Delsarte–Yudin bounds for 70 pure states on ℂP⁷ with the Gaussian core exp(−3r²)

N = 70 pure states of a system with 8 levels act as classical particles. Unit vectors x and y have the distance r = √(1 − |⟨x,y⟩|²). The energy E sums exp(−3r²) over all 2415 pairs, and E₀ is its minimum.

Bounds are rounded outwards (lower ones down, upper ones up). Gaps come from the printed bounds.

With t = |⟨x,y⟩|², a pair has f(t) = exp(3t − 3). The zonal polynomials of ℂP⁷ are P₁ = (8t − 1)/7, P₂ = (45t² − 18t + 1)/28, P₃ = (220t³ − 165t² + 30t − 1)/84, P₄ = (1001t⁴ − 1144t³ + 396t² − 44t + 1)/210, … By the addition theorem, each structure factor S_k = 1 + (1/35) Σ_pairs P_k(t) is a sum of squares. For h = Σ c_k P_k,
E = 2450 c₀ − 35 h(1) + Σ_pairs (f − h) + 35 Σ_(k≥1) c_k S_k,
so E₀ ≥ 2450 c₀ − 35 h(1) if h ≤ f and c₁, c₂, … ≥ 0.

Where should h touch f? The uniform moments are ⟨t^j⟩ = 1/8, 1/36, 1/120, … If S₁ to S_m vanished, a particle's 69 partners would have Σ t^j = 70⟨t^j⟩ − 1 = 31/4, 17/18, −5/12, … up to j = m. Rule m, the Gauss or Radau quadrature for these sums, puts w partners at each root t of a polynomial. As f's derivatives are nonnegative, its Hermite interpolant there is an h ≤ f. Each has c_k ≥ 0, and proves E₀ ≥ 35 Σ w f. The last column is the rule's own 1 + Σ w P_(m+1)(t), which no real configuration can make negative. All entries are calculated from the unrounded t and w.
m | polynomial | t (w) | f(t) | lower bound | S_(m+1)
1 | 276t − 31 | 0.112 (69) | 0.06974 | 168.411 | −0.12
2 | t(279t − 34) | 0 (5.4), 0.122 (63.6) | 0.04979, 0.07176 | 169.147 | 1.4
At m = 3, 135t² + 954t − 109 has a root outside (0, 1). Rule 2 has S₄ = 0.93, S₅ = 0.98, S₆ = 1.0, S₇ = 0.98, S₈ = 1.0, and nothing negative up to k = 14, so by duality those degrees add nothing.

For an explicit h of degree 2, round the nodes to 0, 0.12, 0.12 (doubled where h is tangent). Calculated unrounded and shown to 6 decimals, f's divided differences are
order 0: 0.049787, 0.071361, 0.071361
order 1: 0.179785, 0.214084
order 2: 0.285823
h = 0.049787 + 0.179785t + 0.285823t(t − 0.12)
= 0.049787 + 0.145486t + 0.285823t²
= 0.075912 + 0.227339 P₁ + 0.177846 P₂.
Here f − h = t(t − 0.12)² f⁽³⁾(ξ)/6 ≥ 0, h(1) = 0.481097 and E₀ ≥ 169.14.

The best of 929 numerical descents has, numerically, 70 inequivalent sites, with t from 0.001 to 0.271. Its verified energy gives 169.147 ≤ E₀ ≤ 169.361. Random positions average 186.49, so the correlation energy (the amount that the upper bound saves) is 17.13. Relative to the correlation energy, the gap is 5.5% at degree 1 and 1.2% at 2.

Of the remaining gap of 0.214, Σ (f − h) supplies 43.7% (all shares are uncertified, and from unrounded values). Here the trial's pairs are assigned to the relaxed optimum's nearest shell in t:
r | partners, relaxed | partners, trial | share of gap
0.937 | 63.6 | 63.71 | 38.0%
1.000 | 5.40 | 5.29 | 5.7%
The S_k supply 56.3%. Forbidding P_k at degree 2 adds the last column to the relative gap. A 0 means zero within the solvers' tolerance.
k | c_k | relaxed S_k | trial S_k | share of gap | loss
1 | 0.228 | 0 | 0.00016 | 0.6% | 286%
2 | 0.179 | 0 | 0.019 | 55.7% | 4.3%

No slack term can exceed the gap, so a ground state has every r ≥ 0.42 (by interval bounds on the last f − h; the trial's least is 0.854) and S₁ ≤ 0.214/(35c₁) ≤ 0.027.